Searching for the best lower bound from a fixed number of operators: 7 electrons in 5 orbitals of the radical N[C](N)F with its C–N3 bond stretched to 2.25 Å

The radical CH₄FN₂ (SMILES N[C](N)F, with its heavy atoms numbered from the left), with its C–N3 bond stretched from 1.41 to 2.25 Å. We keep 7 electrons in 5 localized ROHF/6-31G orbitals of the doublet, and freeze the other 26. Filled in the mean field: 1 = σ(C–N3), 2 = sp(N1), 3 = sp(N3). Half filled: 4 = sp(C). Empty: 5 = σ*(C–N3).

Let a_p and b_p remove an up and a down electron from orbital p, and E_pq = a_p†a_q + b_p†b_q. Then H = Σ h_pq E_pq + ½ Σ (pq|rs) (E_pq E_rs − δ_qr E_ps) is defined by these rounded integrals, with h_pq = h_qp and (pq|rs) = (qp|rs) = (rs|pq). Any others are set to zero. That can drop small repulsion integrals, apart from their mean field, which we add to h. With that and the rounding, this H is only a model of the active space. Energies are in millihartree.
h11 = −2646, h22 = −2295, h33 = −2621, h44 = −2234, h55 = −2376, h12 = −2, h13 = −110, h14 = 14, h15 = 43, h23 = 12, h24 = −62, h25 = 4, h34 = 29, h35 = 81, h45 = −114
(11|11) = 504, (11|22) = 239, (11|33) = 424, (11|44) = 391, (11|55) = 479, (22|22) = 660, (22|33) = 170, (22|44) = 320, (22|55) = 276, (33|33) = 737, (33|44) = 251, (33|55) = 402, (44|44) = 549, (44|55) = 425, (55|55) = 513
(12|12) = 3, (13|13) = 28, (14|14) = 62, (15|15) = 146, (24|24) = 29, (25|25) = 6, (34|34) = 11, (35|35) = 25, (45|45) = 55
(11|12) = −3, (11|13) = 20, (11|14) = −3, (11|15) = 8, (11|23) = −3, (11|24) = 33, (11|25) = −8, (11|34) = −8, (11|35) = −22, (11|45) = 49, (22|12) = 2, (22|13) = 7, (22|14) = 27, (22|15) = 51, (22|23) = 3, (22|24) = −71, (22|25) = 21, (22|34) = −14, (22|45) = −43, (33|12) = −10, (33|13) = 12, (33|14) = −81, (33|15) = −136, (33|23) = 2, (33|24) = 14, (33|25) = 2, (33|34) = 32, (33|35) = −27, (33|45) = 85, (44|12) = 11, (44|13) = 2, (44|14) = 88, (44|15) = 83, (44|23) = −4, (44|24) = 47, (44|25) = −12, (44|34) = −25, (44|35) = −6, (44|45) = −42, (55|12) = −5, (55|13) = 18, (55|15) = 36, (55|23) = −3, (55|24) = 35, (55|25) = −13, (55|34) = −10, (55|35) = −19, (55|45) = 14
(12|13) = −2, (12|14) = 9, (12|15) = 4, (12|24) = 2, (13|14) = −6, (13|34) = −13, (13|35) = −24, (14|15) = 65, (14|23) = −2, (14|24) = 12, (14|25) = −2, (14|34) = −12, (14|35) = 3, (14|45) = −21, (15|23) = −3, (15|24) = 12, (15|25) = −11, (15|34) = −18, (15|35) = 8, (15|45) = −48, (23|24) = −2, (24|25) = −9, (24|34) = −3, (24|45) = −3, (25|45) = 6, (34|35) = 10, (34|45) = 9, (35|45) = −6

E₀ is the lowest energy of this finite-basis H for 7 electrons with total spin 1/2. ⟨H⟩ is linear in the moments γ_pq = ⟨E_pq⟩ and Γ(pq|rs) = ⟨E_pq E_rs⟩ − δ_qr γ_ps, the spin-free one- and two-electron reduced density matrices (RDMs). As H is real, we can take the state to be real, with γ_pq = γ_qp and Γ(pq|rs) = Γ(rs|pq) = Γ(qp|sr). Minimizing ⟨H⟩ over all values of the moments that meet a chosen set of necessary conditions is a semidefinite program, and gives a lower bound (the variational 2-RDM method, or bootstrap).

Our operators are the excitations E_pq, the triplet excitations M_pq = √6 b_p†a_q, the singlet pairs S_pq = b_q a_p + b_p a_q, the triplet pairs T_pq = √6 a_q a_p, the hole pairs S† and T†, and c_p = √2 a_p and c†. The square roots only clear fractions. Averaging a state over all directions of its spin leaves γ and Γ unchanged, so we always do so, for trial states too. Then γ and Γ determine the averages of our operators' products, through ⟨a_p†a_q⟩ = γ_pq/2, ⟨a_p†b_r†b_s a_q⟩ = [2Γ(pq|rs) + Γ(ps|rq)]/6 and ⟨a_p†a_r†a_s a_q⟩ = [Γ(pq|rs) − Γ(ps|rq)]/6, and the same with a and b exchanged.

The N-representability conditions that we impose are:
- Sum rules, two for the number of electrons and one for the total spin: Σ γ_pp = 7, Σ_r Γ(pq|rr) = 6γ_pq and Σ Γ(pq|qp) = −12.
- The square O†O has ⟨O†O⟩ ≥ 0 for every real combination O of the operators in a chosen basis, so that their moment matrix ⟨A†B⟩ is positive semidefinite. It has a block for each type of operator, and the constant 1 counts as type E. Complete blocks give the P (S, T), Q (S†, T†) and G (E, M) conditions.

For a cubic operator O, the three-body terms cancel in the anticommutator {O†, O} = O†O + OO†, which we take as its square. So ⟨{O†, O}⟩ ≥ 0 is one more condition on the same moments (Erdahl). Cubic operators in the basis get blocks of their own, with entries ⟨{A†, B}⟩. The blocks Ec and Ma hold the products E_pq c_r (spin 1/2) and M_pq a_r (spin 3/2), and if complete they give the T2 condition. Sc and Ta hold S_pq c_r (spin 1/2) and T_pq a_r (spin 3/2), and give T1. Not all are independent, as S_pq c_r + S_qr c_p + S_rp c_q = 0.

This H is small enough to diagonalize, so we do that first. To make a trial state, we take the main kets of the exact lowest state, and optimize and round their amplitudes. This trial state, which we don't normalize, gives an upper bound. In its kets, pq creates the singlet pair a_p†b_q† + a_q†b_p†, pp creates a_p†b_p†, and a lone p creates a_p†.
ψ = 500|11 22 33 4⟩ − 112|22 33 55 4⟩ + 59|22 33 44 5⟩ − 52|22 33 55 1⟩ − 32|11 22 33 5⟩ + 16|11 22 44 3⟩ − 15|22 33 45 1⟩ + 11|11 22 45 3⟩ − 11|11 22 55 4⟩ − 11|15 22 44 3⟩ − 9|12 33 55 4⟩ + 8|22 33 44 1⟩ + 6|13 22 44 5⟩ − 6|13 22 55 4⟩ + 5|11 22 44 5⟩ + 5|11 33 55 2⟩ + 5|15 33 44 2⟩ + 5|22 44 55 3⟩ + 4|14 22 55 3⟩ + 4|15 22 33 4⟩ − 3|11 22 35 4⟩ − 3|11 33 44 5⟩ − 3|33 44 55 2⟩ − 2|11 33 45 2⟩ − 2|11 33 55 4⟩ + |11 23 55 4⟩ − |14 33 55 2⟩
Its energy is U ≈ −10414.073, and its correlation energy, counted from its first ket, is 49. The orbitals hold 1.87, 2.00, 1.99, 1.00 and 0.14 electrons. By the gap we mean U minus the lower bound, and by a gain or loss a rise or fall of the lower bound. We also use E₀ to judge our progress and decide when to stop.

We start with every linear and quadratic operator in the basis. The bound is then −10414.883.

We may add 13 operators, and want the smallest gap. We first choose them greedily. At each step we look for single operators or small groups that would rule out the current minimizer, and shortlist them, mainly by cheap estimates that use ψ. We try each candidate by solving again, and keep the one that raises the bound most per operator. Those that we show or work through are picked afterwards: the winner, and a sample that favours large gains and violations. Choices are made before rounding, and ties or very near ties are broken arbitrarily. Gains, losses and computed bounds follow from the rounded gaps, so a very small gain or loss shows as zero. Moments, matrix entries, weights and other diagnostics are each rounded from unrounded values, so they can disagree in the last digits, or show as zero when small. Numbers are computed in floating point unless they are called proved. Proved bounds are rounded outwards, and the windows between them come from the printed numbers, as do percentages. By the minimizer we mean the optimal moments, taken near their analytic centre if they aren't unique.

In tables, O combines the new operators, and perhaps some already in the basis, so that its square has a negative average at the minimizer.

Steps 1 to 4, showing only what we keep:
step | gap | add | O | ⟨{O†, O}⟩ | in ψ | gain
1 | 0.810 | S34c1, S45c1 | S45c1 + 0.1 S34c1 | −0.016 | 0.017 | 0.059
2 | 0.751 | S11c4, S44c1, S55c1, S55c4 | S55c1 + 0.8 S44c1 + 0.1 S11c4 + 0.1 S55c4 | −0.018 | 0.021 | 0.160
3 | 0.591 | S55c2 | S55c1 − 0.8 S45c1 + 0.7 S44c1 + 0.1 S11c4 − 0.1 S55c2 + 0.09 S55c4 | −0.0026 | 0.0089 | 0.021
4 | 0.570 | S14c5 | S14c5 | −0.0040 | 0.0069 | 0.018

The dual solution is a certificate: it writes ⟨H⟩ as the bound plus nonnegative terms, such as weighted squares. A term's slack is its value in ψ, so the slacks add up to the gap and show where the bound, or ψ, falls short. In a tight certificate, an operator's square can therefore have a large weight only if the operator nearly annihilates ψ. A certificate's split into squares isn't unique, so squares that we quote in different places can come from different splits. If a square averages to −v at the minimizer, forcing it up to zero should raise the bound by about kv²/2, where k is its stiffness. A new operator often gains more than that, since it allows other squares too. One extra solve gives the stiffness of every square: 1/k = gᵀ(∇²Φ)⁻¹g, where g is the gradient of that average with respect to the independent moments, and Φ = −μ Σ log det is the interior-point solver's barrier, summed over the blocks and scalar inequalities, at the central path's point with μ = gap/200.

Step 5. The gap is 0.552. We try 45 candidates, and show 13.
Terms with most slack, taking at most one from each block: the square of E15 − 0.46 E33 − 0.28 E21 + 1.27 + … with weight 169 has 0.12; the square of M15 − 0.77 M11 + 0.55 M23 − 0.52 M21 + … with weight 11 has 0.09.
(a) The minimizer has Γ(11|55) = 0.043 (0.039 in ψ). For A = M11a5 and B = M51a4,
⟨{A†, A}⟩ = 3γ11 − 3Γ(11|11) − Γ(11|55) − 2Γ(15|51) = 0.0297
⟨{A†, B}⟩ = −3Γ(15|45) = −0.304, ⟨{B†, B}⟩ = 3γ55 + Γ(11|44) − 2Γ(11|55) − Γ(14|41) − Γ(15|51) − 2Γ(44|55) − Γ(45|54) = 2.93
So O = A + 0.1B has ⟨{O†, O}⟩ = −0.0018, against 0.010 in ψ.
Adding M11a5 and M51a4 would give the enlarged matrix the lowest eigenvalue −0.0019, whose eigenvector's square has stiffness 1800, which suggests a gain of 0.003. They gain 0.004, though neither helps alone.
(b) The minimizer has γ55 = 0.142 (0.138 in ψ). For A = S55c1, B = S11c5, C = S11c4 and D = S33c1,
⟨{A†, A}⟩ = 8 − 4γ11 − 8γ55 + 4Γ(11|55) + 4Γ(55|55) = 0.0474
⟨{A†, B}⟩ = 4γ15 − 4Γ(11|15) − 4Γ(15|55) = 0.0493, ⟨{B†, B}⟩ = 8 − 8γ11 − 4γ55 + 4Γ(11|11) + 4Γ(11|55) = 0.091
⟨{A†, C}⟩ = −4Γ(15|45) = −0.406, ⟨{B†, C}⟩ = −4γ45 + 4Γ(11|45) = −0.359, ⟨{C†, C}⟩ = 8 − 8γ11 − 4γ44 + 4Γ(11|11) + 4Γ(11|44) = 3.88
⟨{A†, D}⟩ = 4Γ(35|35) = −0.196, ⟨{B†, D}⟩ = −4Γ(13|53) = 0.00, ⟨{C†, D}⟩ = −4Γ(13|43) = 0.01, ⟨{D†, D}⟩ = 8 − 4γ11 − 8γ33 + 4Γ(11|33) + 4Γ(33|33) = 7.43
So O = A − 0.2B + 0.09C + 0.03D has ⟨{O†, O}⟩ = −0.0024, against 0.0085 in ψ.
Adding S11c5 and S33c1 would give eigenvalue −0.010 and stiffness 1600, so we expect 0.080. They gain 0.091, and separately they gain 0.050 and 0.027.
Gains from other candidates: S11c5 → 0.050; S11c5, S33c1 and S33c5 → 0.109; S22c1 → 0.004; S24c1 → 0.013; S24c5 → 0.015; S34c5 → 0.020; S35c1 → 0.011; S35c1, S44c3 and S44c5 → 0.092; S44c3 → 0.011; S45c2 → 0.010; S55c3 → 0.004.
We keep S11c5, which takes three electrons from σ(C–N3) and σ*(C–N3). Since S11c5 takes an electron from the nearly empty σ*(C–N3), and its adjoint puts an electron into the nearly full σ(C–N3), both nearly annihilate ψ, and its square averages to only 0.076 there. The new certificate has S11c5 in the square of S55c1 − 0.61 S45c1 − 0.49 S11c5 + 0.41 S14c5 + …, with weight 9.4, and its cross terms with S11c5 supply 37 of the coefficient 72 of Γ(15|55) in ⟨H⟩.

Step 6. The gap is 0.502. We try 42 candidates, and show 10.
Slack in each block or other part of the certificate, leaving out any that rounds to zero: E 0.19, M 0.04, S† 0.08, T† 0.10, Sc 0.09.
(a) The minimizer has Γ(11|55) = 0.043 (0.039 in ψ) and Γ(15|45) = 0.1012 (0.0981 in ψ; coefficient −96 in ⟨H⟩, counting every term with this moment). For A = M11a5 and B = M51a4,
⟨{A†, A}⟩ = 3γ11 − 3Γ(11|11) − Γ(11|55) − 2Γ(15|51) = 0.03126
⟨{A†, B}⟩ = −3Γ(15|45) = −0.3037, ⟨{B†, B}⟩ = 3γ55 + Γ(11|44) − 2Γ(11|55) − Γ(14|41) − Γ(15|51) − 2Γ(44|55) − Γ(45|54) = 2.930
So O = A + 0.1B has ⟨{O†, O}⟩ = −0.00018, against 0.010 in ψ.
Adding M11a5 and M51a4 would give eigenvalue −0.00022 and stiffness 1900, so we expect less than 0.001. They gain 0.000.
(b) The minimizer has γ55 = 0.141 (0.138 in ψ). For A = S55c1, B = S11c4, C = S55c2 and D = S33c1,
⟨{A†, A}⟩ = 8 − 4γ11 − 8γ55 + 4Γ(11|55) + 4Γ(55|55) = 0.05010
⟨{A†, B}⟩ = −4Γ(15|45) = −0.4049, ⟨{B†, B}⟩ = 8 − 8γ11 − 4γ44 + 4Γ(11|11) + 4Γ(11|44) = 3.875
⟨{A†, C}⟩ = −4γ12 + 4Γ(12|55) = 0.0360, ⟨{B†, C}⟩ = 0, ⟨{C†, C}⟩ = 8 − 4γ22 − 8γ55 + 4Γ(22|55) + 4Γ(55|55) = 0.470
⟨{A†, D}⟩ = 4Γ(35|35) = −0.2049, ⟨{B†, D}⟩ = −4Γ(13|43) = 0.010, ⟨{C†, D}⟩ = 0, ⟨{D†, D}⟩ = 8 − 4γ11 − 8γ33 + 4Γ(11|33) + 4Γ(33|33) = 7.43
So O = A + 0.1B − 0.08C + 0.027D has ⟨{O†, O}⟩ = −0.00048, against 0.0043 in ψ.
Adding S33c1 would give eigenvalue −0.0046 and stiffness 4300, so we expect 0.045. It gains 0.041.
Gains from other candidates: S11c2 → 0.001; S15c3 → 0.003; S22c1 → 0.005; S24c1 → 0.017; S34c5 and S44c5 → 0.030; S35c1 → 0.009; S35c1 and S44c3 → 0.032; S55c3 → 0.005.
We keep S33c1, which takes three electrons from σ(C–N3) and sp(N3). The new certificate has S33c1 in the square of S55c1 − 0.46 S11c5 − 0.3 S45c1 + 0.023 S33c1 + …, with weight 12.

Step 7. The gap is 0.461. We try 39 candidates, and show 9.
The minimizer has γ55 = 0.141 (0.138 in ψ). For A = S14c5, B = S45c1, C = S34c5 and D = S34c1,
⟨{A†, A}⟩ = 4 − 2γ11 − 2γ44 − 2γ55 + 2Γ(11|44) + Γ(11|55) + 2Γ(14|41) + Γ(44|55) = 0.00438
⟨{A†, B}⟩ = −2 + γ11 + γ44 + γ55 − Γ(11|44) − Γ(14|41) + Γ(15|51) − Γ(44|55) − Γ(45|54) = −0.00181, ⟨{B†, B}⟩ = 4 − 2γ11 − 2γ44 − 2γ55 + Γ(11|44) + Γ(11|55) + 2Γ(44|55) + 2Γ(45|54) = 0.0124
⟨{A†, C}⟩ = −2γ13 + 2Γ(13|44) + Γ(13|55) + 2Γ(14|43) = 0.0202, ⟨{B†, C}⟩ = γ13 − Γ(13|44) − Γ(14|43) + Γ(15|53) = −0.0067, ⟨{C†, C}⟩ = 4 − 2γ33 − 2γ44 − 2γ55 + 2Γ(33|44) + Γ(33|55) + 2Γ(34|43) + Γ(44|55) = 0.125
⟨{A†, D}⟩ = γ35 + Γ(13|51) − Γ(34|45) − Γ(35|44) = 0.0506, ⟨{B†, D}⟩ = −2γ35 + Γ(11|35) + 2Γ(34|45) + 2Γ(35|44) = −0.103, ⟨{C†, D}⟩ = −2γ15 + Γ(15|33) + Γ(15|44) = 0.035, ⟨{D†, D}⟩ = 4 − 2γ11 − 2γ33 − 2γ44 + Γ(11|33) + Γ(11|44) + 2Γ(33|44) + 2Γ(34|43) = 1.84
So O = A − 0.3B − 0.16C − 0.04D has ⟨{O†, O}⟩ = −0.00045, against 0.0059 in ψ.
Adding S34c5 would give eigenvalue −0.0024 and stiffness 1900, so we expect 0.005. It gains 0.010.
Other candidates:
add | lowest eigenvector of the enlarged matrix | eigenvalue −v | eigenvector's square in ψ | k | kv²/2 | gain
M11a5, M13a5, M51a4 | M11a5 + 0.1 M51a4 − 0.07 M13a5 | −0.00021 | 0.0085 | 1900 | <0.001 | 0.000
S12c4 | 0.9 S55c1 − 0.3 S11c5 − 0.3 S45c1 − 0.03 S12c4 + … | −0.0012 | 0.0017 | 35000 | 0.025 | 0.022
S15c3, S33c5, S34c5 | 0.7 S14c5 − 0.4 S44c1 + 0.4 S55c1 − 0.3 S11c5 + … | −0.0042 | 0.0023 | 1500 | 0.013 | 0.031
S24c1 | 0.8 S55c1 − 0.4 S45c1 − 0.3 S11c5 + 0.03 S24c1 + … | −0.0012 | 0.0023 | 16000 | 0.012 | 0.019
S24c5 | 0.7 S45c1 − 0.5 S14c5 − 0.3 S44c1 + 0.1 S24c5 + … | −0.0017 | 0.0029 | 11000 | 0.016 | 0.014
S33c5 | 0.7 S55c1 − 0.6 S11c5 + 0.4 S14c5 + 0.06 S33c5 + … | −0.0014 | 0.0013 | 12000 | 0.012 | 0.018
S45c2 | 0.8 S45c1 − 0.5 S14c5 − 0.3 S44c1 − 0.1 S45c2 + … | −0.0013 | 0.0030 | 18000 | 0.015 | 0.012
S45c3 | 0.8 S45c1 − 0.5 S14c5 + 0.2 S55c1 − 0.1 S45c3 + … | −0.0010 | 0.0042 | 8600 | 0.004 | 0.007
We keep S12c4, which takes three electrons from σ(C–N3), sp(N1) and sp(C).

Steps 8 and 9, showing only what we keep:
step | gap | add | O | ⟨{O†, O}⟩ | in ψ | gain
8 | 0.439 | S33c5 | S14c5 − 0.6 S11c5 + 0.32 S44c1 + 0.27 S55c1 + 0.1 S55c4 + 0.07 S33c5 | −0.00083 | 0.0024 | 0.018
9 | 0.421 | S24c5 | S45c1 − 0.5 S11c5 − 0.3 S44c1 + 0.1 S24c5 + 0.04 S33c5 + 0.03 S34c1 | −0.0010 | 0.0026 | 0.015

With 13 operators added, the bound is −10414.479 and the gap is 0.406.

Later choices can make earlier ones redundant, so we next try swaps. We take out each of the added operators in turn, try up to 20 likely others in its place, and list the best of them. For up to seven rounds we make the best swap, unless it gains very little. After the first round, a table may show only the best swap and a random sample of the others.

Swap 1. The gap is 0.406.
take out | gap without it | put in | gap then
S11c4 | 0.521 | S44c5 | 0.462
S11c5 | 0.488 | S11c3 | 0.471
S12c4 | 0.429 | S24c1 | 0.409
S14c5 | 0.522 | S15c4 | 0.406
S24c5 | 0.421 | S44c2 | 0.408
S33c1 | 0.445 | S15c3 | 0.435
S33c5 | 0.424 | S25c1 | 0.414
S34c1 | 0.457 | S14c3 | 0.436
S44c1 | 0.512 | S45c3 | 0.487
S45c1 | 0.624 | S15c4 | 0.406
S55c1 | 0.671 | S45c3 | 0.626
S55c2 | 0.466 | S11c2 | 0.429
S55c4 | 0.595 | S45c3 | 0.554
These swaps would gain very little, if anything, so we stop.

A greedy search favours the blocks that it has already opened. So for each block that lacks more than 5 operators at the start, we also try filling it first, and using the others only once it stops gaining. In both stages we undo any last steps that gain little per operator. These are the operators picked, with the gap after each:
Block Ec first: E45c1, E51c1, E51c5, E54c5 and E55c4 → 0.782; E11c5, E14c4, E15c1, E15c5 and E35c1 → 0.733; E53c1 → 0.711; E41c1 and E44c5 → 0.674.
Block Ma first: M11a5, M14a5, M51a4 and M51a5 → 0.691; M41a4 → 0.616; M44a5 → 0.569; M51a2 → 0.527; M41a5 → 0.495; M31a3 → 0.474; M31a5 → 0.459; S34c1, S45c1 and S55c1 → 0.432.
Block Sc first: we end with the same operators as the greedy search.
Block Ta first: we find no operator or small group in it that is worth adding.
We also try a beam search, with a tighter shortlist. It extends each basis by only its most promising candidates, and keeps the best four such bases of each size, counting those with equal gaps as one. It picks these, with the gap after each: M11a5, M14a5 and M51a5 → 0.738; M41a4 and M51a4 → 0.616; M41a5 → 0.570; M51a2 → 0.521; M44a5 → 0.495; M33a5 → 0.475; M34a5 → 0.453; S34c1, S45c1 and S55c1 → 0.427.

We can also work downwards, by completing blocks and then repeatedly dropping the new operators that the certificate needs least, until few enough are left:
blocks completed | new operators | gap with them all | left after pruning | gap
Ec | 125 | 0.053 | E11c4, E14c1, E14c4, E15c1, E15c5, E22c5, E45c1, E51c1, E53c4, E54c1, E54c3, E54c5, E55c4 | 0.683
Ma | 50 | 0.352 | M11a5, M14a5, M21a4, M21a5, M24a5, M33a5, M34a5, M41a4, M41a5, M44a5, M51a2, M51a4, M51a5 | 0.450
Sc | 50 | 0.290 | S11c2, S11c4, S11c5, S14c5, S24c1, S33c1, S33c5, S34c1, S44c1, S44c3, S45c1, S55c1, S55c4 | 0.420

The greedy choice is still the best that we kept, with a gap of 0.406.

Completing every cubic block would leave a gap of 0.036.

The sum-of-squares certificate for the conditions that we chose, rounded to rational numbers and verified in exact arithmetic, proves E₀ ≥ −10414.479. These are some of its main squares:
weight | operator | slack
181 | E15 − 0.47 E33 + 0.29 E14 + 1.31 + … | 0.106
30 | E21 + 0.65 E45 − 0.5 E31 − 1.24 + … | 0.020
21 | E11 + E55 + 0.87 E33 − 3.32 + … | 0.029
12 | M15 − 0.6 M21 + 0.49 M24 + 0.47 M22 + … | 0.018
13 | S55c1 + 0.53 S14c5 − 0.52 S11c5 − 0.47 S45c1 + … | 0.029
7.0 | S45c1 − 0.48 S44c1 − 0.41 S14c5 − 0.39 S11c5 + … | 0.025
The sum E11 + E55 counts the electrons in σ(C–N3) and σ*(C–N3) together, and that number fluctuates much less than its parts: its variance is 0.031 in ψ, against 0.23 for E11 alone.
Since S45c1 takes an electron from the nearly empty σ*(C–N3), and its adjoint puts an electron into the nearly full σ(C–N3), both nearly annihilate ψ, and its square averages to only 0.017 there.

With the trial state, we have proved −10414.479 ≤ E₀ ≤ −10414.072, a window of 0.407, or 0.83% of ψ's correlation energy. Our earlier diagonalization gave E₀ ≈ −10414.090, so the lower bound is off by 0.389 and the upper by 0.018.